Sum-rule bounds on the Van Vleck susceptibility of BeH₂

BeH₂ is linear, in the order H–Be–H along z. It has Be–H = 1.33 Å. Ĥ is the Coulomb Hamiltonian of 4 electrons in all 23 cc-pVDZ orbitals outside a frozen core of 2 electrons, where Hartree–Fock (RHF) fills 2σg² 1σu². Its rounded integrals define a finite-basis problem, not the continuum one. Energies are in Eh, with totals counted from E(RHF) = −15.767 Eh. The lowest Fock levels are 2σg −0.489 (57% on H), 1σu −0.447 (51% on H), 1πu 0.070 (100% on Be), 3σg 0.153, 2σu 0.182 and 4σg 0.337. Percentages are uncertified weights of orbitals on sets of like atoms and, below, of vectors in excitations i → a of the RHF determinant (only the largest are listed).

ψ is the lowest of 3326 ¹Ag states (in D₂h). An excited state n, at ω above it, has strength s = |⟨n|L_x|ψ⟩|², with the electrons' angular momentum taken about the centre of nuclear charge. Bound ξ_xx = ½Σs/ω in atomic units, from the sums m_k = Σsωᵏ, which are expectation values in ψ, and a sharp floor under ω. Bounds are rounded outwards. Widths are taken from the printed bounds; other table entries, intermediate steps and diagnostics use unrounded values.

L_x takes ψ into 2887 excited ¹B₃g states, as 30% 1σu → 1πu, 26% 1σu → 3πu and 20% 2σg → 1πg. The lowest (84% 1σu → 1πu) has ω ≥ Δ = 0.238. Both ψ and Δ come from an untimed diagonalization, and are then verified. The sums are m₀ = 4.92231, m₁ = 4.93744, m₂ = 7.45705 and m₃ = 12.9362. Putting every ω at Δ gives Unsöld's ξ_xx ≤ ½m₀/Δ = 2.4612/0.238 ≈ 10.4. The mean is a₁ = m₁/m₀ = 1.0031, so by convexity ξ_xx ≥ 2.4612/1.0031 ≈ 2.45. With the variance b₁² = m₂/m₀ − a₁² ≈ 0.5088, the worst case is a 2×2 matrix with elements a₁, b₁ and a* that has one level at Δ. That needs a* = 0.238 + 0.5088/(1.0031 − 0.238) ≈ 0.9030, so ξ_xx ≤ 2.4612/(1.0031 − 0.5088/0.9030) ≈ 5.60. From m₃ the true element is a₂ ≈ 1.176, and 2.4612/(1.0031 − 0.5088/1.176) ≈ 4.31 is a lower bound again. In general the sums through m_2k fix k Lanczos steps, and ξ_xx = ½m₀/(a₁ − b₁²/(a₂ − b₂²/…)). As the derivatives of 1/ω alternate in sign, this is too low when cut off after a_k (Gauss), and too high when closed by the a* that puts a pole at Δ (Radau):
k | a_k | b_k | a* | ξ_xx ≥ | ≤ | width/middle
1 | 1.003 | 0.7133 | 0.9030 | 2.45 | 5.60 | 78%
2 | 1.176 | 0.4715 | 1.054 | 4.31 | 5.18 | 18%
3 | 1.594 | 1.039 | 2.234 | 4.80 | 5.12 | 6.5%
4 | 2.971 | 1.224 | 2.270 | 5.005 | 5.096 | 1.8%
5 | 2.803 | 1.068 | 2.378 | 5.072 | 5.093 | 0.41%
6 | 4.342 | 2.108 | 2.499 | 5.0819 | 5.0904 | 0.17%
7 | 4.441 | 2.326 | 3.025 | 5.0853 | 5.0895 | 0.083%
8 | 5.302 | 2.481 | 2.941 | 5.0869 | 5.0891 | 0.043%
9 | 5.227 | 2.555 | 3.095 | 5.0876 | 5.0888 | 0.024%

The 9 steps take 85 ms. At k = 2, Gauss puts the rounded strengths 2.757 at 0.371 and 2.166 at 1.808, and Radau 1.942 at 0.238, 1.476 at 1.038 and 1.504 at 1.956. The uncertified spectrum's main lines are 1.83 at 0.238 (84% 1σu → 1πu), 0.766 at 0.819 (82% 2σg → 1πg) and 0.478 at 1.805 (33% 1σu → 3πu). Radau's pole at Δ gives 79% of its bound, and the real level 75% of ξ_xx. The upper side has 10% of the unrounded slack.

For comparison, coupled Hartree–Fock with all electrons and all of cc-pVDZ gives ξ_xx = 5.09 (uncertified). Adding the diamagnetic term −¼⟨Σ(y² + z²)⟩ = −6.57970 of all electrons to the last row puts the magnetizability along x, in this space and about this origin, in [−1.493, −1.490].